Choosing moments to bound the energy of a seven-site cluster with nine bonds in the Hubbard model

The seven sites have one orbital each, and the nine bonds are 1–2–3, 4–5–6–7, 1–3, 1–6, 2–4 and 2–5. The Hamiltonian is H = −t Σ hᵢⱼ + U Σ nᵢ↑nᵢ↓, where hᵢⱼ = Σσ (c†ᵢσ cⱼσ + h.c.) hops along a bond. Here t = 1 and U = 3, so energies are in units of t.

E₀ is the lowest energy of this finite lattice model with five electrons. Which of 10 families of constraints raise a lower bound on it most?

Bounds are rounded outwards (lower ones down, upper ones up). Unless stated otherwise, gaps and percentages come from the printed numbers.

The one-electron levels are −2.850, −1.101, −1, 0.431, 1, 1.382 and 2.137, so five free electrons leave an open shell, with one in the orbital at −1, at a total of −8.90. With the interaction, the best determinant found gives E₀ ≤ −6.4518, and a Lanczos vector of spin 1/2 over 735 determinants gives E₀ ≤ −6.9996. Their difference, 0.5478, serves as the correlation energy.

A ground state chosen with total Sᶻ = ½ makes the matrix ⟨A†B⟩ positive semidefinite for A, B in any list of operators, and has ⟨A†(Σnᵢ − 5)⟩ = ⟨A†(Sᶻ − ½)⟩ = 0, so the least ⟨H⟩ under these conditions is a lower bound. The first list has 1, cᵢσ, nᵢ, nᵢ↑nᵢ↓, cᵢ↑cᵢ↓, the spins Sᵢ and their adjoints. Averaging over the symmetry (1↔5, 3↔4) leaves 178 unknown moments, and the bound is −8.8963. No state has the optimal moments found. They make site 6 empty, single and double with probabilities p₀ = 0.000, p₁ = 1.000 and p₂ = 0.000, for which Cauchy–Schwarz limits √(⟨h₁₆⟩² + ⟨h₅₆⟩² + ⟨h₆₇⟩²) to √(8p₁)(√p₀ + √p₂) = 0.00, yet they have √(0.729² + 0.729² + 1.695²) = 1.98.

At site 1 the equations of motion are
  [c₁↑, H] = −c₂↑ − c₃↑ − c₆↑ + 3n₁↓c₁↑,
  [n₁↓c₁↑, H] = 3n₁↓c₁↑ − (n₁↓c₂↑ − S⁻₁c₂↓ + c†₂↓c₁↑c₁↓) − (n₁↓c₃↑ − S⁻₁c₃↓ + c†₃↓c₁↑c₁↓) − (n₁↓c₆↑ − S⁻₁c₆↓ + c†₆↓c₁↑c₁↓).
They suggest some of these 10 candidates, each taken together with adjoints, spin-rotated images and i ↔ j:
- Hubbard operators: nᵢ↓cᵢ↑ on the 7 sites
- bond hops: c†ᵢσ cⱼσ′ on the 9 bonds
- spin-dressed electrons: Sᶻᵢcⱼ↑ + S⁻ᵢcⱼ↓ on the 9 bonds
- charge-dressed electrons: nᵢcⱼ↑ on the 9 bonds
- pair-dressed holes: c†ⱼ↓cᵢ↑cᵢ↓ on the 9 bonds
- electron triples: cᵢ↑cᵢ↓cⱼ↑ on the 9 bonds
- assisted hops: Σσ (nᵢ,−σ − ½)c†ᵢσ cⱼσ on the 9 bonds
- distant spin dressings: Sᶻᵢcₖ↑ + S⁻ᵢcₖ↓ on the 9 pairs i, k two bonds apart
- distant pairs: cᵢσ cₖσ′ on the 9 pairs i, k two bonds apart
- two-site density matrices: ρ ⪰ 0 on the 9 bonds

Each round tries every candidate left. The table gives the share of the remaining gap that it closes, and the best is kept. A row ends when its family is kept. We stop after six rounds. Figures for sets whose bounds aren't printed use unrounded values.

candidate | round 1 | round 2 | round 3 | round 4 | round 5 | round 6
Hubbard operators | 70%
bond hops | 62% | 19% | 12% | 4% | 2% | 3%
spin-dressed electrons | 0% | 65%
charge-dressed electrons | 17% | 34% | 41%
pair-dressed holes | 44% | 25% | 24% | 37%
electron triples | 0% | 0% | 1% | 1% | 4% | 1%
assisted hops | 39% | 11% | 6% | 0% | 0% | 1%
distant spin dressings | 0% | 39% | 32% | 33% | 37%
distant pairs | 0.1% | 0% | 1% | 0.2% | 1% | 0.2%
two-site density matrices | 37% | 25% | 16% | 2% | 0.3% | <0.1%

round | added | moments | largest block | seconds for the kept set | E₀ ≥ | gap/correlation energy
1 | Hubbard operators | 252 | 14 | 0.09 | −7.5629 | 103%
2 | spin-dressed electrons | 586 | 20 | 0.4 | −7.1960 | 36%
3 | charge-dressed electrons | 1058 | 30 | 1.3 | −7.1153 | 21%
4 | pair-dressed holes | 1664 | 40 | 3.0 | −7.0727 | 13%
5 | distant spin dressings | 2525 | 50 | 9.6 | −7.0458 | 8.4%
6 | bond hops | 2699 | 50 | 11 | −7.0446 | 8.2%

The spin-dressed electrons work together with the Hubbard operators: they raise the bound by under 0.001 in round 1, but by 0.3669 in round 2. Once the Hubbard operators are in, the gain from bond hops falls from 1.184 to 0.104. Leaving one family out of the final set multiplies its gap by 3.4 (Hubbard operators), 2.9 (spin-dressed electrons), 1.91 (charge-dressed electrons), 1.63 (pair-dressed holes), 1.59 (distant spin dressings) and 1.03 (bond hops).

Here are some uncertified moments of the optima found, beside the symmetry-averaged trial state's. Spin correlations are left out where the energy needn't fix them yet.

moment | round 1 | round 2 | round 6 | trial state
⟨n₁⟩ | 0.706 | 0.695 | 0.659 | 0.626
⟨n₂⟩ | 0.694 | 0.705 | 0.718 | 0.729
⟨n₃⟩ | 0.681 | 0.694 | 0.664 | 0.635
⟨n₆⟩ | 0.747 | 0.794 | 0.853 | 0.912
⟨n₇⟩ | 0.784 | 0.723 | 0.782 | 0.838
⟨n₁↑n₁↓⟩ | 0.039 | 0.051 | 0.050 | 0.046
⟨n₂↑n₂↓⟩ | 0.063 | 0.072 | 0.079 | 0.086
⟨n₃↑n₃↓⟩ | 0.028 | 0.040 | 0.039 | 0.038
⟨n₆↑n₆↓⟩ | 0.038 | 0.078 | 0.103 | 0.121
⟨n₇↑n₇↓⟩ | 0.015 | 0.032 | 0.045 | 0.058
⟨h₁₂⟩ | 0.809 | 0.792 | 0.783 | 0.781
⟨h₁₃⟩ | 1.163 | 1.089 | 1.021 | 0.975
⟨h₁₆⟩ | 0.662 | 0.714 | 0.707 | 0.698
⟨h₂₃⟩ | 0.926 | 0.934 | 0.957 | 0.982
⟨h₆₇⟩ | 1.195 | 1.226 | 1.323 | 1.425
⟨S₁·S₂⟩ | – | −0.094 | −0.087 | −0.082
⟨S₁·S₃⟩ | – | −0.181 | −0.128 | −0.090
⟨S₁·S₆⟩ | – | −0.110 | −0.067 | −0.056
⟨S₂·S₃⟩ | – | −0.127 | −0.129 | −0.138

The mean occupations per one-electron orbital, each rounded on its own, are:

level | round 1 | round 2 | round 6 | trial state
−2.850 | 1.958 | 1.945 | 1.938 | 1.940
−1.101 | 1.418 | 1.533 | 1.682 | 1.825
−1.000 | 1.337 | 1.274 | 1.123 | 0.992
0.431 | 0.233 | 0.130 | 0.134 | 0.129
1.000 | 0.036 | 0.048 | 0.039 | 0.027
1.382 | 0.015 | 0.042 | 0.046 | 0.045
2.137 | 0.003 | 0.028 | 0.038 | 0.042

With the multipliers checked in interval arithmetic, the families kept give −7.0446 ≤ E₀ ≤ −6.9996. For other values of U, here is the bracket with the first list and Hubbard operators, and the share of it that one more family closes.

U | −8 | −2 | 1 | 2 | 4 | 8 | 16
E₀ ≤ | −20.431 | −11.007 | −8.115 | −7.489 | −6.615 | −5.711 | −5.041
E₀ ≥ | −21.648 | −11.424 | −8.235 | −7.848 | −7.340 | −6.816 | −6.422
bond hops | 10% | 24% | 22% | 22% | 16% | 13% | 12%
spin-dressed electrons | 20% | 30% | 65% | 66% | 64% | 63% | 63%
charge-dressed electrons | 38% | 45% | 34% | 34% | 34% | 35% | 38%
pair-dressed holes | 29% | 38% | 40% | 33% | 20% | 12% | 7%
electron triples | 0% | 0% | 0% | 0% | 0% | 0% | 0%
assisted hops | 12% | 1% | 6% | 9% | 14% | 25% | 41%
distant spin dressings | 12% | 21% | 48% | 44% | 35% | 29% | 26%
distant pairs | 0% | 0% | 0% | 0% | 0% | 0% | 0%
two-site density matrices | 27% | 27% | 33% | 28% | 23% | 22% | 24%